Ground state of 4 logarithmic charges on the interval (−1, 1) beside 3 fixed charges

4 classical unit charges move on the interval (−1, 1), with the pair energy −ln|x − x′|. Each also has the energy U(x) = −(3/2) ln|x + 1| − ln|x| − (3/2) ln|x − 1|, from a charge 3/2 fixed at −1, a charge 1 fixed at 0 and a charge 3/2 fixed at 1. Find the lowest energy E₀, and how many charges lie on each side of 0.

Bounds, including the cost of any other n, are rounded outwards (lower ones down, upper ones up). Gaps come from the printed bounds.

With the order fixed, and the number n of charges left of 0, every term is convex, so the energy lies above its tangent plane and a stationary point is that sector's minimum. Following Stieltjes, let y = Π(x − x_i). The force on x_i from the other mobile charges is y″/(2y′), and must equal U′ = −(3/2)/(x + 1) − 1/x − (3/2)/(x − 1). So (x³ − x)y″ + (8x² − 2)y′ vanishes at all 4 zeros of y, and is a multiple of y. The leading power fixes the factor as 44x + λ, with λ still free.

Moving 44xy to the left leaves a tridiagonal eigenvalue problem for λ:
1 ↦ −44x
x ↦ −36x² − 2
x² ↦ −26x³ − 6x
x³ ↦ −14x⁴ − 12x²
x⁴ ↦ −20x³
The leading minors of λ minus this matrix, by the three-term recursion, are
λ
λ² − 88
λ³ − 304λ
λ⁴ − 616λ² + 27456
λ⁵ − 896λ³ + 112576λ

The last has 5 real roots. Each gives a y with a different n, as isolating its zeros in interval arithmetic shows, so every sector is covered. Σx and E use the unrounded zeros.
λ | Σx | zeros | n | E, at least
−27.292 | −1.949 | −0.847, −0.62, −0.358, −0.124 | 4 | 12.6266
−12.294 | −0.878 | −0.813, −0.536, −0.223, 0.694 | 3 | 8.3315
0 | 0 | −0.769, −0.421, 0.421, 0.769 | 2 | 7.030301
12.294 | 0.878 | −0.694, 0.223, 0.536, 0.813 | 1 | 8.3315
27.292 | 1.949 | 0.124, 0.358, 0.62, 0.847 | 0 | 12.6266
Each sector attains its E, so 7.030301 ≤ E₀ ≤ 7.030302, with n = 2. Any other n costs at least 1.3 more. For n = 2, y ≈ x⁴ − 0.7692x² + 0.1049.

Cluster bounds, for comparison. Averaging over all subsets of m charges, E is 12/(m(m − 1)) times the mean energy of a subset in the weaker field tU, with t = (m − 1)/3. The same equation gives a subset's minimum. The last column is the gap per pair, relative to the unit coupling.
m | t | best positions | minimum | factor | lower bound | gap
2 | 1/3 | −0.674, 0.674 | 0.57004 | 6 | 3.420 | 60%
3 | 2/3 | −0.771, −0.33, 0.69 | 3.24389 | 2 | 6.487 | 9.1%